A Landau-level droplet of six bosons at L = 35 with Gaussian repulsion: bounds from smaller clusters

Six bosons in the plane are restricted to one Landau level, with orbitals of angular momentum 0, 1, 2, … and total angular momentum L = 35, which leaves 2,172 states. A pair of relative angular momentum m (even) has the energy V_m = (9/10)^m, as for a Gaussian potential in the lowest level. Bound the least interaction energy E.

Bounds are rounded outwards (lower ones down, upper ones up), the certificate's constant down, and the first term of each S(x) up. Gaps come from the printed numbers.

The energy is Σ V_m n_m, where n_m ≥ 0 is the mean number of pairs with that m, so conditions on the n_m bound it from below. The m of the 15 pairs sum to 6/2 times the part of L that isn't in the centre of mass, so Σ m n_m ≤ 6·35/2 = 105, a mean m ≤ 7. The optimum, on the convex hull of V_m, is n₆ = 7.5 and n₈ = 7.5, with V₆ ≈ 0.5314 and V₈ ≈ 0.4305, so E ≥ 7.5·0.5314 + 7.5·0.4305 → 7.21.

The guiding-centre structure factor at wave number √x is a mean square. Averaged over directions, that says S(x) = 3 exp(x/2) + Σ n_m L_m(x) ≥ 0, with Laguerre's L_m. With the first term rounded up, that optimum has S(0.5) ≈ 3.86 + 7.5·(−0.504) + 7.5·(−0.498) ≈ −3.7. Imposing it at 19 points up to x = 5 gives 7.65, at n₀ ≈ 2.43, n₈ ≈ 10.35 and n₁₀ ≈ 2.22 (rounded afterwards). The rounded certificate is V_m ≥ 0.8418 − 0.0418 m + 0.158 L_m(0.4) for m = 0, 2, …, 34, so E ≥ 15·0.8418 − 0.0418·105 − 0.158·3.67 ≥ 7.65.

Clusters give another bound. Let e_k(M) be the least energy of k particles with angular momentum M. Any k of the six have the same energy per pair as the whole, and a mean internal M ≤ 35(k − 1)/5, so the lower convex hull of e_k over all M ≤ 35 bounds that energy. Only M near the mean are listed, but the hull also takes in the others, bounded by diagonalization or by the hull for k − 1.
k = 3, mean M ≤ 14: for M = 9 to 19, e₃ ≥ 1.8906, 1.8745, 1.7533, 1.6209, 1.6209, 1.5152, 1.3897, 1.3897, 1.3093, 1.1914, 1.1914. The hull rests on M = 12 and 15, so E ≥ (15/3)·[(1/3)·1.6209 + (2/3)·1.3897] ≥ 7.33.
k = 4, mean M ≤ 21: for M = 16 to 26, e₄ ≥ 3.5473, 3.4957, 3.3779, 3.2611, 3.1273, 3.1047, 2.9939, 2.8878, 2.7622, 2.7622, 2.6585. The hull rests on M = 20 and 24, so E ≥ (15/6)·[(3/4)·3.1273 + (1/4)·2.7622] ≥ 7.59.
k = 5, mean M ≤ 28: for M = 23 to 33, e₅ ≥ 5.792, 5.6745, 5.5186, 5.4411, 5.3232, 5.1959, 5.0922, 4.9474, 4.896, 4.7919, 4.674. The hull rests on M = 25 and 30, so E ≥ (15/10)·[(2/5)·5.5186 + (3/5)·4.9474] ≥ 7.76.

From above, the best single configuration, in the orbitals 0¹ 7⁵ (exponents are occupations), has n₀, n₂, …, n₁₄ ≈ 2.17, 2.77, 3.66, 1.40, 0.85, 0.92, 1.13, 2.09 and, from all its unrounded n_m, E ≤ 9.05. Diagonalization gives 1.28, 1.76, 2.28, 2.38, 2.10, 2.04, 1.94, 1.02 and E ≤ 7.90.
bound | largest matrix | E ≥ | gap/7.90 | time
pairs | 1 | 7.21 | 8.7% | –
pairs and S(x) | 1 | 7.65 | 3.2% | 8 ms
k = 3 | 40 | 7.33 | 7.2% | 20 ms
k = 4 | 411 | 7.59 | 3.9% | 0.1 s
k = 5 | 1115 | 7.76 | 1.8% | 1 s

For L = 32 to 37, the best of these methods, rerun at each L, put E in [8.17, 8.30], [8.03, 8.15], [7.90, 8.01], [7.76, 7.90], [7.62, 7.73], [7.48, 7.65]. So it falls strictly on reaching L = 33, 34 and 36, where the lowest state can't be a centre-of-mass excitation.